Counting the bound states of a Morse-like well

A particle on the line has H = −d²/dx² + V with V = e^(−3x) − (1/4)e^(−2x) − 6e^(−x) (ħ²/2m = 1). How many levels E₀ < E₁ < … lie below the continuum? Also enclose the highest of them.

Bounds are rounded outwards (lower ones down, upper ones up). Gaps and percentages come from the rounded numbers as printed.

Put y = e^(−x) > 0, so that y′ = −y and V = y³ − y²/4 − 6y. The continuum starts at 0, which is also the min–max value of any level that doesn't exist.

The Morse potential V₀ = 25y²/9 − 25y/3 has levels eₙ = −(2 − n)² for n < 2, and a continuum from 0. Since
  V − V₀ = y³ − 109y²/36 + 7y/3 = y(y − 109/72)² + 215y/5184 ≥ 0
min–max gives E₂ ≥ 0. So there are at most two levels.

Take φ = y e^(−2y) and the orthogonal χ = (y − 1/2)φ. Matrix elements are taken as (g, Hh) = ∫(g′h′ + Vgh). Averaging over the normalized φ², ⟨yⁿ⁺¹⟩/⟨yⁿ⟩ = (n + 2)/4, so ⟨y⟩ = 1/2, ⟨y²⟩ = 3/8, ⟨y³⟩ = 3/8, ⟨y⁴⟩ = 15/32 and ⟨y⁵⟩ = 45/64. Then
  (φ, Hφ) = ⟨y³ + 15y²/4 − 10y + 1⟩ = 3/8 + 45/32 − 5 + 1 = −71/32
  (φ, Hχ) = ⟨y⁴ + 13y³/4 − 111y²/8 + 7y − 1/2⟩ = 15/32 + 39/32 − 333/64 + 7/2 − 1/2 = −33/64
  (χ, Hχ) = ⟨y⁵ + 11y⁴/4 − 35y³/2 + 271y²/16 − 9y/2 + 1/4⟩ = 45/64 + 165/128 − 105/16 + 813/128 − 9/4 + 1/4 = −7/32
  ‖χ‖² = ⟨y² − y + 1/4⟩ = 3/8 − 1/2 + 1/4 = 1/8
The Ritz values solve (E + 71/32)(E + 7/4) = 1089/512, so E₀ ≤ −127/64 − √((15/64)² + 1089/512) < −3.461 and E₁ ≤ −127/64 + √((15/64)² + 1089/512) < −0.507. That is below 0, so the count is exactly two.

With the same comparison to V₀ = 25y²/9 − 25y/3, min–max gives E₁ ≥ −1.

So −1.000 ≤ E₁ ≤ −0.507, a gap of 92% of its binding energy. Numerically (uncertified) E₁ ≈ −0.5355. On the same scale the lower bound misses it by 87%, and the upper by 5.3%.